Completing the square for H₈⁷⁺ as a staggered trigonal dumbbell

Nucleus 1 (charge 1) is at (0,0,0.5); nucleus 2 (charge 1) is at (0,0,−0.5); nuclei 3–5 (charge 1) are at height z = 1, 0.6 from the z axis, at azimuths 0°, 120° and 240°; nuclei 6–8 (charge 1) are at height z = −1, 0.6 from the z axis, at azimuths 60°, 180° and 300°. They are held fixed. An electron in ℝ³, at distances r₁, …, r₈ from them, has H = −½Δ − 1/r₁ − … − 1/r₈ in atomic units. We bound its ground energy E from below by an inequality that holds point by point.

Bounds are rounded outwards (lower ones down, upper ones up), and the proved floor on W also leaves a small margin. Gaps, and the percentages of them closed, come from the printed numbers.

For any real vector field F, ‖∇ψ + Fψ‖² ≥ 0 shows that E is at least the infimum of W = V + ½div F − ½|F|², V being H's potential. With unit vectors uᵢ pointing away from the nuclei, div uᵢ = 2/rᵢ. So F = u₁ + u₂ + u₃ + u₄ + u₅ + u₆ + u₇ + u₈ cancels V exactly, but reaches |F| = 8 far away and proves only E ≥ −32.

The point group D₃d makes the sites within {1,2} and {3–8} equivalent. The distances are
site | to 1 | to 2 | to 3 | to 4 | to 5 | to 6 | to 7 | to 8
1 | 0 | 1 | 0.781 | 0.781 | 0.781 | 1.62 | 1.62 | 1.62
3 | 0.781 | 1.62 | 0 | 1.04 | 1.04 | 2.09 | 2.33 | 2.09

Keep those cusps but let F = Σ fᵢuᵢ weaken with tᵢ = rᵢ/(rᵢ + 1.2). Then V + ½div F = Σ [(fᵢ − Zᵢ)/rᵢ + ½uᵢ·∇fᵢ], Zᵢ being the charges. Tuning the coefficients, and then searching among round ones nearby, gives
f₁ = 1 − 1.5t₁ − 0.8t₁² + 0.6t₁t₂ − 0.3t₁(t₃+t₄+t₅) + 0.3t₁(t₆+t₇+t₈),
f₃ = 1 − 1.7t₃ − 1.9t₃² − 0.2t₃t₂ + 1.1t₃(t₄+t₅) + 1.4t₃t₇,
and the others by symmetry. Far away every t is 1, so Σ fᵢ = 2×(−0.7) + 6×0.8 = 3.4 and W = −5.78. At some nearer points, in floating point, with W from the two rounded columns before it:
point | all tᵢ | all fᵢ | V + ½div F | ½F² | W
centroid | 0.29 0.29 0.49 0.49 0.49 0.49 0.49 0.49 | 0.54 0.54 0.55 0.55 0.55 0.55 0.55 0.55 | −6.197 | 0.000 | −6.197
midway 1–3 | 0.25 0.52 0.25 0.41 0.41 0.60 0.62 0.60 | 0.72 −0.03 0.88 0.58 0.58 0.41 0.22 0.41 | −5.863 | 0.452 | −6.315
midway 3–4 | 0.33 0.56 0.30 0.30 0.43 0.63 0.64 0.64 | 0.62 −0.13 0.79 0.79 0.54 0.41 0.25 0.25 | −5.363 | 1.226 | −6.589
midway 1–6 | 0.40 0.25 0.53 0.53 0.56 0.40 0.48 0.48 | 0.29 0.66 0.53 0.53 0.39 0.71 0.53 0.53 | −5.930 | 0.714 | −6.644
midway 3–6 | 0.38 0.38 0.47 0.52 0.55 0.47 0.55 0.52 | 0.41 0.41 0.67 0.53 0.40 0.67 0.40 0.53 | −5.440 | 1.250 | −6.690
At a nucleus W stays finite, but can depend on the direction of approach: −6.83 ± 0.06 at 1 and −5.94 ± 0.80 at 3. The lowest value that a search finds is −6.939, at the distances 0.58, 1.2, 0.76, 1.3, 0.76, 1.8, 1.8, 1.5 from the nuclei. Points prove nothing between them, so interval arithmetic covers space, up to symmetry, with about 20000 boxes, and proves W ≥ −6.95 in all of them and beyond. Hence E ≥ −6.95.

W is concave in the coefficients, so tuning them is a convex problem. The proved floors below come from unrounded coefficients, tuned with a penalty on their size and a margin far away to spare boxes; the last column is the optimum without those, on sample points and uncertified. If ten million boxes give no proof, the penalty is raised, and the table counts only the last try. Gaps are measured from the top of −6.6490 ≤ E ≤ −6.6469, which 17 Sturmian shells give in 2.2 s.
terms in fᵢ | coefficients | E ≥ | gap/(−E) | boxes | time | optimum
tᵢ | 2 | −8.48 | 28% | 3000 | 0.2 s | −8.45
up to tᵢ² | 4 | −7.57 | 14% | 100000 | 0.4 s | −7.55
up to tᵢ⁴ | 8 | −7.24 | 8.9% | 40000 | 0.5 s | −7.22
up to tᵢ², tᵢtⱼ | 12 | −6.84 | 2.9% | 200000 | 2.5 s | −6.80
up to tᵢ³, tᵢtⱼ | 14 | −6.746 | 1.5% | 3000000 | 22 s | −6.733
up to tᵢ⁴, tᵢtⱼ, tᵢ²tⱼ, tᵢtⱼ² | 32 | −6.704 | 0.86% | 5000000 | 39 s | −6.659

From the optimum −7.55, two more powers of tᵢ close 37% of the gap, and the products tᵢtⱼ instead close 83%. Leaving out one product and its symmetric partners lowers the optimum −6.80 to −6.89 for t₁t₆ (1.62 apart), −6.86 for t₁t₃ (0.781 apart) and −6.84 for t₁t₂ (1 apart), but widens the fourth row's optimal gap by under a fifth for t₃t₄ (1.04 apart), t₃t₆ (2.09 apart) or t₃t₇ (2.33 apart).